Certified correlations of the spin-½ Heisenberg distorted diamond chain

Each cell n ∈ ℤ has spins aₙ, bₙ and cₙ of length ½ (ħ = 1), and

H = Σₙ [−aₙ·bₙ − cₙ·aₙ₊₁ + 0.75 bₙ·cₙ + 2 (aₙ·cₙ + bₙ·aₙ₊₁)].

Bound the mean of O = aₙ·aₙ₊₁, averaged over n, in every ground state, and then other correlations.

Bounds, including those on probabilities, are rounded outwards (lower ones down, upper ones up). Widths and probabilities come from the printed bounds.

The spectrum of O runs from −0.75 to 0.25. A matrix-product state of bond dimension χ = 48 has energy at most U = −2.5234 per cell. A ground state of H is a trial state for H + tΣₙO, so if that operator's energy is at least L(t), then t⟨O⟩ ≥ L(t) − U.

For t = 2, that operator is the sum of the translates of

K = a₂·b₂ − 2 a₃·b₃ − 1.75 c₁·a₂ + 0.75 c₂·a₃ + 0.75 b₂·c₂ + 2 a₂·c₂ + 1.25 b₁·a₂ + 0.75 b₂·a₃ + 2 a₂·a₃.

The sectors of K begin at −3.236 for total spin ½, −2.891 for 3/2, −2.244 for 5/2 and 1.1875 for 7/2. So ⟨O⟩ ≥ (−3.236 + 2.5234)/2 ≥ −0.357.

For t = −2, take

K = −0.75 a₁·b₁ − 0.25 a₂·b₂ − c₁·a₂ + 0.75 b₁·c₁ + 0.75 a₁·c₁ + 1.25 a₂·c₂ + 2 b₁·a₂ − 2 a₁·a₂.

The sectors of K begin at −2.4544 for total spin 0, −2.437 for 1, −1.748 for 2 and 0.1875 for 3. So ⟨O⟩ ≤ (−2.455 + 2.5234)/(−2) ≤ −0.034.

Averaged over translations, any state's density matrix on the consecutive sites a₁, b₁, c₁, a₂, b₂, c₂, a₃, b₃, c₃, a₄, b₄ (written a₁…b₄) has equal marginals on its first and last eight spins. Minimizing the energy over all such matrices, at round values of t picked with hindsight from the optimization below, gives:

t | L(t) | ⟨O⟩
−2 | −2.368 | ≤ −0.077
−1 | −2.429 | ≤ −0.094
−0.5 | −2.485 | ≤ −0.076
0.5 | −2.651 | ≥ −0.256
1 | −2.760 | ≥ −0.237
2 | −3.022 | ≥ −0.250

With t optimized for each side, and shown rounded, the interval closes as follows. Each row rests on separate certificates, which are not printed. Widths are fractions of the operator's spectral range.

best cluster tried of each length, by L(0) | L(0) | best t (lower, upper) | ⟨O⟩ | width | time
a₁…a₂ | −3.289 | 4.99, −5.5 | −0.587 to 0.121 | 71% | 0.03 s
a₁…c₂ | −2.677 | 1.65, −1.742 | −0.412 to −0.036 | 38% | 0.06 s
b₁…b₃ | −2.605 | 1.26, −1.34 | −0.324 to −0.071 | 25% | 0.07 s
a₁…b₃ | −2.584 | 1.3866, −1.27 | −0.266 to −0.079 | 19% | 0.1 s
c₁…b₄ | −2.566 | 1.14, −1.07 | −0.247 to −0.090 | 16% | 0.2 s
b₁…b₄ | −2.560 | 1.04, −0.997 | −0.238 to −0.095 | 14% | 0.5 s
a₁…b₄ | −2.559 | 1.034, −0.989 | −0.236 to −0.095 | 14% | 2 s

Without any U, a₁…b₄ allows −0.501 to 0.25; with U = −1.687 (χ = 1), −0.448 to 0.161; with U = −2.192 (χ = 2), −0.372 to 0.057; with U = −2.498 (χ = 4), −0.257 to −0.073; with U = −2.5194 (χ = 8), −0.240 to −0.091.

The same method bounds other means. The last two columns, from the density matrix that gives L(0) and from the trial state, are uncertified.

operator | spectral range | proved on a₁…b₄ | width | at L(0) | trial state
aₙ·bₙ | 1 | 0.148 to 0.229 | 8.1% | 0.195 | 0.189
bₙ·cₙ | 1 | −0.455 to −0.296 | 16% | −0.379 | −0.366
aₙ·cₙ | 1 | −0.548 to −0.387 | 16% | −0.471 | −0.468
cₙ·bₙ₊₁ | 1 | 0.100 to 0.206 | 11% | 0.161 | 0.140
aₙ·aₙ₊₁ | 1 | −0.236 to −0.095 | 14% | −0.166 | −0.156
bₙ·bₙ₊₁ | 1 | −0.314 to −0.145 | 17% | −0.233 | −0.214
aₙ·bₙ₊₁ | 1 | −0.236 to −0.054 | 18% | −0.144 | −0.112
bₙ·cₙ₊₁ | 1 | 0.195 to 0.249 | 5.4% | 0.232 | 0.228
aₙ·cₙ₊₁ | 1 | 0.095 to 0.199 | 10% | 0.153 | 0.136

These averages over n have consequences. The spins bₙ and cₙ are entangled for at least some n, as −0.296 < −0.25, the limit for separable states, and form a singlet with mean probability 54.6 to 70.5%. The spins aₙ and cₙ are entangled for at least some n, as −0.387 < −0.25, and form a singlet with mean probability 63.7 to 79.8%.